Building the Kantorovich potential of four electrons on 9 sites of a kagome lattice

A finite lattice model has four electrons, at most one per site. Along two unit vectors at 60°, the sites are A (2,0), B (0,1), C (1,1), D (0,2), E (2,2), F (0,3), G (1,3), H (2,3), J (0,4):

     A
  B C
   D   E
    F G H
     J

The Coulomb pair energy 60/r is rounded to w = 60, 35, 30, 23, 20, 17 at squared distances r² = 1, 3, 4, 7, 9, 12. The mean occupations are ρ = A 0.2, B 0.2, C 0.6, D 0.65, E 0.55, F 0.7, G 0.65, H 0.2, J 0.25. A plan is a mixture of configurations (lists of occupied sites) with these means, and V is the least mean repulsion of any plan. No quantum state with these occupations has less.

The pair energies are
   B  C  D  E  F  G  H  J
A 35 60 30 30 23 23 20 17
B    60 60 23 30 23 17 20
C       60 35 35 30 23 23
D          30 60 35 23 30
E             35 60 60 30
F                60 30 60
G                   60 60
H                      35

Given any potential u on the sites, call a configuration's repulsion minus its sum of u its net energy. If c is the lowest of the 126 net energies, averaging gives V ≥ c + Σ u_i ρ_i. Start from the potential of ρ less the one unit of charge nearest the site (its own first), rounded: u = A 75, B 91, C 113, D 126, E 107, F 132, G 131, H 90, J 100. The lowest is ADEJ, with c = 167 − 75 − 126 − 107 − 100 = −241, so V ≥ −241 + 462.3 = 221.3.

If every lowest configuration has at most k electrons in a set S, but ρ(S) > k, raising u on S by δ gains δ(ρ(S) − k), until a fuller configuration ties. Each step scans many sets for an S with a large gain. It lists the configurations that are lowest, then one that ties with them soonest and its present net energy. A site written twice counts double, and is raised by 2δ.
1. S = CFG has ρ = 1.95 but gets none from ADEJ. ABFG has 2 there, at 194 − 75 − 91 − 132 − 131 = −235, so δ = 6/2 = 3. Now u = (75, 91, 116, 126, 107, 135, 134, 90, 100), c = −241, V ≥ 227.15.
2. S = BCDEFGH has ρ = 3.55 but gets at most 3 from ABFG, ADEJ, CDEJ. BCFG has 4 there, at 238 − 91 − 116 − 135 − 134 = −238, so δ = 3. Now u = (75, 94, 119, 129, 110, 138, 137, 93, 100), c = −250, V ≥ 228.8.
3. S = DEFGH has ρ = 2.75 but gets 2 from ABFG, BCFG, CDEJ. ADFH has 3 there, at 186 − 75 − 129 − 138 − 93 = −249, so δ = 1. Now u = (75, 94, 119, 130, 111, 139, 138, 94, 100), c = −252, V ≥ 229.55.
4. S = DG has ρ = 1.3 but gets 1 from ABFG, ADFH, BCFG, CDEJ, CEFG, CFGH. ADFG has 2 there, at 231 − 75 − 130 − 139 − 138 = −251, so δ = 1. Now u = (75, 94, 119, 131, 111, 139, 139, 94, 100), c = −253, V ≥ 229.85.
5. S = BDEGH has ρ = 2.25 but gets 2 from ABFG, ADFG, ADFH, BCFG, CDEJ, CEFG, CFGH. BEFG has 3 there, at 231 − 94 − 111 − 139 − 139 = −252, so δ = 1. Now u = (75, 95, 119, 132, 112, 139, 140, 95, 100), c = −255, V ≥ 230.1.
6. S = BCDDEFFGHJ has ρ = 5.15 but gets at most 5 from ABFG, ADFG, ADFH, BCFG, BEFG, CDEJ, CDGH, CEFG, CFGH. CDFH has 6 there, at 231 − 119 − 132 − 139 − 95 = −254, so δ = 1. Now u = (75, 96, 120, 134, 113, 141, 141, 96, 101), c = −260, V ≥ 230.25.
7. S = BCDDEFFGGHJJ has ρ = 6.05 but gets at most 6 from ADFG, ADFH, BCFG, BEFG, CDEJ, CDFH, CDGH, CEFG, CFGH. CDGJ has 7 there, at 238 − 120 − 134 − 141 − 101 = −258, so δ = 2. Now u = (75, 98, 122, 138, 115, 145, 145, 98, 105), c = −272, V ≥ 230.35.

The lowest configurations can now be mixed into ρ, and such a plan attains the bound:
probability | configuration | repulsion | sum of u
0.2 | ADFG | 30 + 23 + 23 + 60 + 35 + 60 = 231 | 503
0.2 | BEFG | 23 + 30 + 23 + 35 + 60 + 60 = 231 | 503
0.2 | CDEJ | 60 + 35 + 23 + 30 + 30 + 30 = 208 | 480
0.15 | CDFH | 60 + 35 + 23 + 60 + 23 + 30 = 231 | 503
0.15 | CEFG | 35 + 35 + 30 + 35 + 60 + 60 = 255 | 527
0.05 | CDGH | 60 + 30 + 23 + 35 + 23 + 60 = 231 | 503
0.05 | CDGJ | 60 + 30 + 23 + 35 + 30 + 60 = 238 | 510
Hence V = 0.2·231 + 0.2·231 + 0.2·208 + 0.15·231 + 0.15·255 + 0.05·231 + 0.05·238 = 230.35, which is 54.9 below the mean field, Σ_{i<j} w_ij ρ_i ρ_j ≈ 285.25. Relative to that 54.9, the gap was 16% initially, 2.8% after step 2, 0.91% after step 4 and 0.18% after step 6.